Intermediate Hamiltonians for the Buckingham polarization potential

In the continuum in three dimensions, H = −∇² + V(r) (ħ = 1, mass ½), with V(r) = −300/(1 + r²)². Bound the lowest level E with ℓ = 0 and with ℓ = 1, by splitting off a solvable Coulomb Hamiltonian H₀ and projecting the rest on N functions. Errors, in brackets, are relative to the binding energy.

Bounds are rounded outwards (lower ones down, upper ones up), and the Sturmians' κ and Z in the safe direction. Errors come from the printed numbers.

Write H = H₀ + W with W > 0. By Cauchy–Schwarz, W ≥ Σ|i⟩(B⁻¹)ᵢⱼ⟨j| for any N functions, where Bᵢⱼ = ⟨i|1/W|j⟩. Bazley takes H₀'s lowest eigenstates, so the levels are bounded below by those of an N×N matrix, but capped at the first level of H₀ that is left out. Ritz's upper bound uses ⟨i|W|j⟩ in place of B⁻¹. Integrals and eigenvalues are enclosed in interval arithmetic, and errors are measured from the middle of a validated node count's interval. The tables give that matrix's lowest eigenvalue, the cap, and the resulting bounds.

For ℓ = 0, −232.015525 < E < −232.015524, and the next level is between −156.01 and −156.00. The base potential −103/r leaves W = 103/r − 300/(1 + r²)². H₀'s levels begin −2652.25, −663.0625 and −10609/36, and its first two reduced radial functions are r e^(−103r/2) and (1 − 103r/4)r e^(−103r/4). In the first, ⟨1/W⟩ ≈ 0.000319967, whose inverse 3125.32 replaces ⟨W⟩ ≈ 5005.18. For N = 2, with normalized functions, B ≈ [[0.000319967, −0.000148764], [−0.000148764, 0.00189827]] and B⁻¹ ≈ [[3243.50, 254.187], [254.187, 546.716]].
N | matrix's lowest | cap | lower | Ritz | lower, next level
1 | 473.1 | −663.0625 | −664 (186%) | 2353 (1110%) | −664 (326%)
2 | −198.2 | −10609/36 | −295 (27%) | −125 (46%) | −295 (89%)
3 | −237.59 | −10609/64 | −237.6 (2.4%) | −228.8 (1.4%) | −165.8 (6.3%)
4 | −234.21 | −106.09 | −234.3 (0.98%) | −231.14 (0.38%) | −157.8 (1.2%)
6 | −233.202 | −10609/196 | −233.3 (0.55%) | −231.43 (0.25%) | −157.7 (1.1%)
The cap sets the lower bound on E at N = 1 and 2.

The deeper base −210/r, tuned for N = 6, has the levels −11025, −2756.25 and −1225. In its lowest state, ⟨1/W⟩ ≈ 0.0000699412, whose inverse 14297.7 replaces ⟨W⟩ ≈ 21750.2. For N = 2, with normalized functions, B ≈ [[0.0000699412, −0.0000273010], [−0.0000273010, 0.000300752]] and B⁻¹ ≈ [[14823.0, 1345.57], [1345.57, 3447.14]].
N | matrix's lowest | cap | lower | Ritz | lower, next level
1 | 3272.7 | −2756.25 | −2757 (1090%) | 10726 (4720%) | −2757 (1670%)
2 | 189.2 | −1225 | −1225 (428%) | 394 (270%) | −1225 (685%)
3 | −158.6 | −689.0625 | −690 (197%) | −122 (47%) | −690 (342%)
4 | −224.31 | −441 | −441 (90%) | −217 (6.5%) | −441 (183%)
6 | −232.4003 | −225 | −232.41 (0.17%) | −231.76 (0.11%) | −225 (44%)
The cap sets the lower bound on E at N = 1, 2, 3 and 4.

Bound Coulomb states are not complete, but the Sturmians Sₙ, which are r e^(−κr) times Laguerre polynomials orthonormal in the weight 1/r, are. With a base −Z/r, they make H₀ + κ² diagonal, with entries 2κ(n + 1) − Z for n = 0, 1, …. Projecting W on Sₙ/r then proves E ≥ −κ² if that diagonal plus B⁻¹ is positive, and no omitted entry is negative. Any Z ≥ 98 keeps W positive, and Z is taken about as large as the omitted entries allow. The Ritz column uses its own κ, at which −κ² is its result. For N = 1, κ = 25.8 and Z = 103 give the entries −51.4 and 0.2, and B⁻¹ ≈ 90.6585 lifts the first to 39. For N = 2, κ = 17.2 and Z = 103 give the entries −68.6, −34.2 and 0.2. Then B ≈ [[0.01192576, −0.002132515], [−0.002132515, 0.01606820]], and the sum [[17.2904, 11.3991], [11.3991, 29.5476]] has determinant 380.
N | κ | Z | lower | Sturmian Ritz | time
1 | 25.8 | 103 | −666 (187%) | −144 (38%) | 0.1 s
2 | 17.2 | 103 | −296 (28%) | −210 (9.5%) | 0.3 s
3 | 15.2352 | 121 | −232.112 (0.042%) | −229.1 (1.3%) | 0.5 s
4 | 15.23236 | 152 | −232.0248 (0.0040%) | −231.965 (0.022%) | 0.7 s
6 | 15.2320584 | 213 | −232.015604 (0.000034%) | −232.01479 (0.00032%) | 1.3 s
From below, three Sturmians beat the best result with six bound states.

For ℓ = 1, −190.451081 < E < −190.451080, and the next level is between −123.13 and −123.12. With the base −103/r, H₀'s levels begin −663.0625, −10609/36 and −10609/64, and its first two reduced radial functions are r²e^(−103r/4) and (1 − 103r/12)r²e^(−103r/6). In the first, ⟨1/W⟩ ≈ 0.001456906, whose inverse 686.386 replaces ⟨W⟩ ≈ 1032.71. For N = 2, with normalized functions, B ≈ [[0.001456906, −0.001017972], [−0.001017972, 0.009444142]] and B⁻¹ ≈ [[742.291, 80.0106], [80.0106, 114.510]].
N | matrix's lowest | cap | lower | Ritz | lower, next level
1 | 23.3 | −10609/36 | −295 (55%) | 370 (294%) | −295 (140%)
2 | −202.9 | −10609/64 | −203 (6.6%) | −162 (15%) | −166 (35%)
3 | −193.29 | −106.09 | −193.3 (1.5%) | −189.61 (0.44%) | −138 (12%)
4 | −191.330 | −10609/144 | −191.33 (0.46%) | −190.22 (0.12%) | −134 (8.8%)
6 | −190.765 | −10609/256 | −190.77 (0.17%) | −190.372 (0.042%) | −128.6 (4.4%)
The cap sets the lower bound on E at N = 1.

The deeper base −220/r, tuned for N = 6, has the levels −3025, −12100/9 and −756.25. In its lowest state, ⟨1/W⟩ ≈ 0.0002232834, whose inverse 4478.61 replaces ⟨W⟩ ≈ 5751.48. For N = 2, with normalized functions, B ≈ [[0.0002232834, −0.00008810997], [−0.00008810997, 0.0006251828]] and B⁻¹ ≈ [[4742.36, 668.363], [668.363, 1693.73]].
N | matrix's lowest | cap | lower | Ritz | lower, next level
1 | 1453.6 | −12100/9 | −1345 (606%) | 2727 (1530%) | −1345 (992%)
2 | 77.0 | −756.25 | −757 (297%) | 185 (197%) | −757 (515%)
3 | −144.6 | −484 | −484 (154%) | −121 (36%) | −484 (293%)
4 | −187.36 | −3025/9 | −337 (77%) | −184.1 (3.3%) | −337 (174%)
6 | −190.45235 | −3025/16 | −190.4524 (0.00069%) | −190.4490 (0.0011%) | −190 (54%)
The cap sets the lower bound on E at N = 1, 2, 3 and 4.

With Sturmians, the entries are 2κ(n + 2) − Z. For N = 1, κ = 17.2 and Z = 103 give the entries −34.2 and 0.2, and B⁻¹ ≈ 65.2864 lifts the first to 31. For N = 2, κ = 13.823 and Z = 110 give the entries −54.708, −27.062 and 0.584. Then B ≈ [[0.01569355, −0.005659294], [−0.005659294, 0.02455370]], and the sum [[14.7888, 16.0181], [16.0181, 17.3570]] has determinant 0.11.
N | κ | Z | lower | Sturmian Ritz | time
1 | 17.2 | 103 | −296 (55%) | −134 (30%) | 0.1 s
2 | 13.823 | 110 | −191.08 (0.33%) | −179 (6.0%) | 0.4 s
3 | 13.8025 | 138 | −190.510 (0.031%) | −189.99 (0.24%) | 0.5 s
4 | 13.80055 | 165 | −190.4552 (0.0022%) | −190.34 (0.058%) | 0.8 s
6 | 13.8004032 | 220 | −190.451129 (0.000025%) | −190.4480 (0.0016%) | 1.3 s
From below, six Sturmians beat the best result with six bound states.